Shooting with a truncated series for a Coulomb-plus-linear potential in two dimensions

(a) A particle in two dimensions has H = −∇² + V with V = r/10 − 4/r (ħ²/2m = 1). E₀ is its lowest energy. Enclose E₀ with a few terms of a Taylor series.
(b) E₀ is its lowest energy with angular momentum ℓ = 1. The rest is as in (a).
(c) E₀ is its lowest energy with angular momentum ℓ = 2. The rest is as in (a).

Bounds are rounded outwards (lower ones down, upper ones up). Gaps and percentages come from the rounded numbers as printed.

(a) The ground state has no node, so work among radial states. Here ∇²ψ = ψ″ + ψ′/r, with weight r.

Solve (H − E)Pφ = 0 by a series P = Σcₙrⁿ with c₀ = 1, and cut it off, leaving (H − E)Pφ = Rφ. If P > 0 and R ≥ 0, Barta's inequality gives E₀ ≥ E. If R ≤ 0 up to a first zero of P, then Pφ cut off there is a trial state, and E₀ ≤ E.

With E = −16 and φ = e^(−4r), n²cₙ = (8n − 8)cₙ₋₁ + (1/10)cₙ₋₃. So c₁ = 0 and c₂ = 0/4 = 0. Stopping there,
  P = 1 > 0
  R = r/10 ≥ 0
so E₀ ≥ −16.

With E = −159/10 and φ = e^(−4r), n²cₙ = (8n − 8)cₙ₋₁ − (1/10)cₙ₋₂ + (1/10)cₙ₋₃. So c₁ = 0 and c₂ = (−1/10)/4 = −1/40. Stopping there,
  P(8) = 1 − 8/5 < 0
  −R = r³/400 − r²/400 + 3r/10 = (1/400)r(r − 1/2)² + 479r/1600 ≥ 0 up to r = 8
so E₀ ≤ −159/10 = −15.9.

So −16.000 ≤ E₀ ≤ −15.900, a gap of 0.63% of the kinetic energy (16.0). Numerically (uncertified) E₀ ≈ −15.9750. On the same scale the lower bound misses it by 0.16%, and the upper by 0.47%.

(b) Writing ψ = re^(iθ)f(r) makes f a radial function in 4 dimensions, with ∇²f = f″ + 3f′/r and weight r³.

With E = −5/3 and φ = e^(−r), n(n + 2)cₙ = (2n − 3)cₙ₋₁ + (2/3)cₙ₋₂ + (1/10)cₙ₋₃. So c₁ = (−1)/3 = −1/3 and c₂ = (−1/3 + 2/3)/8 = 1/24. Stopping there,
  P = r²/24 − r/3 + 1 = (1/24)(r − 4)² + 1/3 > 0
  R = r³/240 − r²/180 + r/360 = (1/360)r(r − 1)² + r³/720 ≥ 0
so E₀ ≥ −5/3 > −1.667.

With E = −8/5 and φ = e^(−3r/2), n(n + 2)cₙ = (3n − 5/2)cₙ₋₁ − (13/20)cₙ₋₂ + (1/10)cₙ₋₃. So c₁ = (1/2)/3 = 1/6, c₂ = (7/12 − 13/20)/8 = −1/120 and c₃ = (−13/240 − 13/120 + 1/10)/15 = −1/240. Stopping there,
  P(10) = 1 + 5/3 − 5/6 − 25/6 < 0
  −R = r⁴/2400 − 3r³/1600 + 7r²/400 = (1/2400)r²(r − 9/4)² + 197r²/12800 ≥ 0 up to r = 10
so E₀ ≤ −8/5 = −1.6.

So −1.667 ≤ E₀ ≤ −1.600, a gap of 3.5% of the kinetic energy (1.92). Numerically (uncertified) E₀ ≈ −1.6313. On the same scale the lower bound misses it by 1.9%, and the upper by 1.6%.

(c) Writing ψ = r²e^(2iθ)f(r) makes f a radial function in 6 dimensions, with ∇²f = f″ + 5f′/r and weight r⁵.

With E = −1/2 and φ = e^(−r/2), n(n + 4)cₙ = (n − 5/2)cₙ₋₁ + (1/4)cₙ₋₂ + (1/10)cₙ₋₃. So c₁ = (−3/2)/5 = −3/10 and c₂ = (3/20 + 1/4)/12 = 1/30. Stopping there,
  P = r²/30 − 3r/10 + 1 = (1/30)(r − 9/2)² + 13/40 > 0
  R = r³/300 − 13r²/600 + r/24 = (1/300)r(r − 13/4)² + 31r/4800 ≥ 0
so E₀ ≥ −1/2 = −0.5.

With E = −1/4 and φ = e^(−r), n(n + 4)cₙ = (2n − 1)cₙ₋₁ − (3/4)cₙ₋₂ + (1/10)cₙ₋₃. So c₁ = 1/5, c₂ = (3/5 − 3/4)/12 = −1/80 and c₃ = (−1/16 − 3/20 + 1/10)/21 = −3/560. Stopping there,
  P(9) = 1 + 9/5 − 81/80 − 2187/560 < 0
  −R = 3r⁴/5600 − 31r³/11200 + 13r²/1600 = (3/5600)r²(r − 31/12)² + 1223r²/268800 ≥ 0 up to r = 9
so E₀ ≤ −1/4 = −0.25.

So −0.500 ≤ E₀ ≤ −0.250, a gap of 27% of the kinetic energy (0.919). Numerically (uncertified) E₀ ≈ −0.3055. On the same scale the lower bound misses it by 21%, and the upper by 6.0%.